One hole at infinite repulsion on a hexagon

Five electrons, at most one to a site, move with the hopping T for each spin, whose one-particle matrix is also called T. For this Hamiltonian H, enclose the lowest eigenvalue E₀, and compare it with the fully polarized states, for
  T = (c₁†c₂ + c₁†c₆ + c₂†c₃ + c₃†c₄ + c₄†c₅ + c₅†c₆ + h.c.)

Split a state by the hole's site. Each hop maps one part unitarily onto another, so by Cauchy–Schwarz the energy is at least that of one particle whose amplitudes are the parts' norms, with every hopping negative (Nagaoka). For a positive vector, the least ratio of image to vector bounds that matrix from below. The negative hoppings map (1, 1, 1, 1, 1, 1) to (−2, −2, −2, −2, −2, −2), so E₀ ≥ −2.

Among polarized electrons the hole moves with −T. Here −T already has only negative hoppings, so a polarized state is a ground state. The amplitudes (1, 1, 1, 1, 1, 1) go to (−2, −2, −2, −2, −2, −2), and ⟨H⟩ = −12/6 = −2. The bounds meet, so E₀ = −2.